Grand potential of free fermions on the deltoidal trihexagonal lattice at T = 1/4

The infinite deltoidal trihexagonal lattice has sites A to F in each cell (r₁,r₂). The bonds are A–B, A–C, A–F(0,−1), B–D(−1,0), B–E, B–E(0,−1), C–D, C–E, C–E(1,−1), D–F, E–F, E–F(−1,0) and their translates, where a bare letter means cell 0. Spinless fermions hop with the one-particle matrix h, whose elements are −1 on every bond, with site energies −1 on A, D, E and 1 on B, C, F measured from the chemical potential. With Boltzmann's constant 1, bound W = −T ln 2 − Ω, where Ω is the grand potential per site.

Bounds are rounded outwards (lower ones down, upper ones up), and the gaps between them come from the printed numbers.

Over h's eigenvalues ε, Ω = ⟨ε⟩/2 − T⟨ln 2cosh(ε/2T)⟩. So W is the mean of g(x) = (1/4) ln cosh(2√x) over the spectrum of x = h². As a sum of T ln(1 + x/ν²) over Matsubara frequencies ν, g has derivatives of alternating sign. The absolute entries of h map the site weights (2, 3, 3, 2, 4, 3) to (11, 15, 15, 11, 22, 15), at most 11/2 times as much, so x ≤ 121/4. The site energies anticommute with the hopping, so x ≥ 1.

Summing the squares in a row of hᵏ gives the diagonal of h²ᵏ.
At A and D, h²: 4×1² = 4; h⁴: 4² + 3×2² + 3×1² = 31; h⁶: 3×9² + 4² + 6×3² + 9×2² + 3×1² = 352; h⁸: 31² + 3×30² + 3×16² + 3×6² + 6×5² + 3×4² + 6×2² = 4759.
At B, C and F, h²: 5×1² = 5; h⁴: 5² + 4×2² + 6×1² = 47; h⁶: 2×12² + 2×9² + 5² + 2×4² + 4×3² + 8×2² + 12×1² = 587; h⁸: 47² + 4×30² + 4×19² + 2×18² + 4×8² + 8×4² + 18×1² = 8303.
At E, h²: 7×1² = 7; h⁴: 7² + 6×2² + 6×1² = 79; h⁶: 6×12² + 7² + 6×4² + 6×2² + 24×1² = 1057; h⁸: 79² + 6×30² + 6×24² + 6×6² + 18×2² + 6×1² = 15391.

For k = 0, 1, …, the moments mₖ = ⟨xᵏ⟩ begin 1, 5, 47, 587, 8303, 125595, 1981841, 32197877. The means of (121/4 − x)xᵏ begin 101/4, 417/4, 3339/4, 37815/4, 502283/4, 7269631/4. Those of (x − 1)xᵏ begin 4, 42, 540, 7716, 117292, 1856246, and with both factors 79, 1461/2, 8619, 116117.

A Gauss, Radau or Lobatto rule replaces the spectrum by a few weighted nodes with the same moments up to order K, fixing none, one or both ends of x's range as nodes. The others are the roots of a polynomial that is orthogonal under the weight which vanishes at those ends. The rule integrates a Hermite interpolant of g, whose remainder has one sign, so rules with a node at 1 give lower bounds and the others upper bounds.
K = 1: Lobatto gives (101/117) g(1) + (16/117) g(121/4) ≈ 0.286 + 0.352, so W ≥ 0.638.
   Gauss gives g(5), so W ≤ 0.945.
K = 2: Radau gives (11/19) g(1) + (8/19) g(21/2) ≈ 0.191777 + 0.609221, so W ≥ 0.800.
   Radau gives 0.9666 g(417/101) + 0.03336 g(121/4) ≈ 0.815 + 0.086, so W ≤ 0.901.
K = 3: Lobatto gives 0.5357 g(1) + 0.4561 g(1461/158) + 0.008159 g(121/4) ≈ 0.177 + 0.614 + 0.021, so W ≥ 0.812.
   Gauss, from the roots of x² − 16x + 33, gives 0.7694 g(8 − √31) + 0.2306 g(8 + √31) ≈ 0.467 + 0.385, so W ≤ 0.852.
K = 4: Radau, from the roots of 3x² − 62x + 246, gives (7/17) g(1) + 0.4438 g((31 − √223)/3) + 0.1444 g((31 + √223)/3) ≈ 0.1364 + 0.4366 + 0.2575, so W ≥ 0.830.
   Radau, from the roots of 2475x² − 36772x + 69999, gives 0.7375 g(2.242) + 0.26044 g(12.615) + 0.0020157 g(121/4) ≈ 0.4248 + 0.4174 + 0.0052, so W ≤ 0.848.
K = 5: Lobatto, from the roots of 589083x² − 11508254x + 42145230, gives 0.38995 g(1) + 0.44385 g(4.8824) + 0.165707 g(14.6535) + 0.0004898 g(121/4) ≈ 0.12917 + 0.41347 + 0.28845 + 0.00126, so W ≥ 0.8323.
   Gauss, from the roots of 231x³ − 6059x² + 40580x − 53724, gives 0.61732 g(1.7512) + 0.2841 g(8.117) + 0.09858 g(16.36) ≈ 0.3023 + 0.3555 + 0.1823, so W ≤ 0.8401.

Gaps are relative to the last row's midpoint, W ≈ 0.837, and some odd K are skipped.
K | W ≥ | W ≤ | gap/W
6 | 0.8356 | 0.8393 | 0.44%
7 | 0.8359 | 0.8377 | 0.22%
8 | 0.83660 | 0.83749 | 0.11%
10 | 0.83684 | 0.83707 | 0.027%
12 | 0.836909 | 0.836966 | 0.0068%
14 | 0.836924 | 0.836941 | 0.0020%
16 | 0.8369290 | 0.8369332 | 0.00050%
18 | 0.8369303 | 0.8369315 | 0.00014%
19 | 0.83693041 | 0.83693100 | 7.0×10⁻⁵%
These rules and 20 exact moments took 0.4 s. The high-temperature series begins 5/2 − 47/3 + 9392/45 − 1129208/315 ≈ −3389, with growing terms. Over a range of T, K = 8 gives:
T | W ≥ | W ≤
1 | 0.482766 | 0.482769
1/2 | 0.68648 | 0.68664
1/4 | 0.83660 | 0.83749
1/8 | 0.9219 | 0.9231
1/16 | 0.9652 | 0.9664

Now reverse the hopping's sign on the bond B–E and its translates.
At A and D, h²: 4×1² = 4; h⁴: 4² + 2×2² + 3×1² = 27; h⁶: 9² + 2×7² + 4² + 3×3² + 6×2² + 6×1² = 252.
At B, h²: 5×1² = 5; h⁴: 5² + 2×2² + 6×1² = 39; h⁶: 12² + 8² + 2×7² + 5² + 2×3² + 6×2² + 14×1² = 387.
At C and F, h²: 5×1² = 5; h⁴: 5² + 3×2² + 6×1² = 43; h⁶: 12² + 10² + 9² + 7² + 5² + 2×3² + 7×2² + 14×1² = 459.
At E, h²: 7×1² = 7; h⁴: 7² + 4×2² + 6×1² = 71; h⁶: 3×12² + 2×10² + 8² + 7² + 8×2² + 24×1² = 801.
The moments become 1, 5, 125/3, 435, 14861/3, 175985/3, …, first differing at m₂. With the same K for both models, it takes K = 4 to prove that this lowers Ω, by W ≥ 0.852 against the old bound, W ≤ 0.848.